Two-mode Dicke model of 2 qubits with a direct dipole coupling

N = 2 qubits with Pauli matrices X, Y, Z couple to two untruncated modes through q = a + a†, q′ = b + b† and y = ΣXᵢ/√N. In units of a's quantum,
H = a†a + 4b†b + ΣZᵢ + 0.2qy + 0.25q′y − 0.25y².
Enclose the ground energy E over all spin sectors, and ⟨q²⟩.

Bounds and percentage ranges are rounded outwards (lower ends down, upper ends up). Gaps and percentage errors come from the printed numbers.

With |A|² = A†A, a†a = |a − a†|²/4 + q²/4 − 1/2, so the commuting coordinates x = (q, q′, y) have the potential xᵀKx/4, with K = [1, 0, 0.4; 0, 4, 0.5; 0.4, 0.5, −1]. The qubits' splitting is Δ = 2. If their total spin were an oscillator (Holstein–Primakoff), the squared frequencies would be the eigenvalues of diag(1, 4, 2)(K + diag(0, 0, 2)), so z³ − 19z² + 47.68z − 24.88 = 0 and z ≈ 0.721, 2.14, 16.1. The unrounded roots estimate E as (Σ√z − 7)/2 − 2 ≈ −2.33559. A product state with ⟨X⟩ = 0, and each mode in its best Gaussian state, gives E ≤ −2.25000. Ritz's method on 9963 permutation-symmetric states about it gives E ≤ −2.29459, a gain of C ≈ 0.0446.

From below, subtract |A|²/4 for one operator A on each mode and each qubit, as if the ground state were a Gaussian in x.
For a: A = (a − a†) + 0.978q − 0.005q′ + 0.149y. Its commutator leaves (0.978 − 1)/2 = −0.011.
For b: A = 2(b − b†) − 0.01q + 1.996q′ + 0.176y. Its commutator leaves (3.992 − 4)/2 = −0.004.
For a qubit: A = −icY + 1.613(X − y/√2) + (0.206q + 0.121q′ + 1.243y)/√2. Its own X has the weight 1.613 + (1.243 − 1.613)/2 = 1.428, so c = 2/1.428 ≈ 1.40056 makes the commutator supply Z. In the sum over the group, Σ(X − y/√N)² = N − y² and its cross terms cancel, so the group costs 2(c² + 1.613²)/4 ≤ 2.28167.
Let W's rows be the linear forms in x that end each A. What is left of K is
K + diag(0, 0, 1.613²) − WᵀW = [0.00098, −0.000076, −0.00002; −0.000076, 0.001318, −0.000954; −0.00002, −0.000954, 0.003543].
That is positive semidefinite, with the nonzero pivots 9.8e-4, 0.0013, 0.0028, so E ≥ −0.011 − 0.004 − 2.28167 = −2.29667.

With more digits, and with parts of W left out:
restriction | lower bound | gap/C | time
no x in the modes' A (adiabatic) | −4.766 | 55 | 10 ms
W diagonal | −2.772 | 11 | 10 ms
no q or q′ in the qubits' A | −2.329 | 0.77 | 10 ms
no y in the modes' A | −2.332 | 0.84 | 10 ms
no restriction | −2.29502 | 0.0096 | 10 ms
The oscillator estimate is too low by 90% to 92% of C.

Re-optimized squares give H + 0.01q² ≥ −2.28464 and H − 0.01q² ≥ −2.30562. Subtracting E ≤ −2.29459 and dividing shows 0.995 ≤ ⟨q²⟩ ≤ 1.103 in the ground state, where a's vacuum has 1.

With one thing changed, and C taken afresh in each row:
change | product state's energy (⟨X⟩ = 0) | oscillator estimate | E | gap/C
mode–qubit couplings × 0.25 | −2.250000 | −2.295388 | [−2.267360, −2.267344] | 9.2e-4
× 0.5 | −2.250000 | −2.303000 | [−2.272778, −2.272711] | 0.0030
× 0.75 | −2.25000 | −2.31614 | [−2.28194, −2.28174] | 0.0063
× 1.5 | −2.2500 | −2.4006 | [−2.3343, −2.3326] | 0.021
× 2 | −2.2500 | −2.5479 | [−2.3947, −2.3896] | 0.037
each N × 4 | −8.25000 | −8.33559 | [−8.32160, −8.32089] | 0.010
each N × 20 | −40.25000 | −40.33559 | [−40.33243, −40.33214] | 0.0035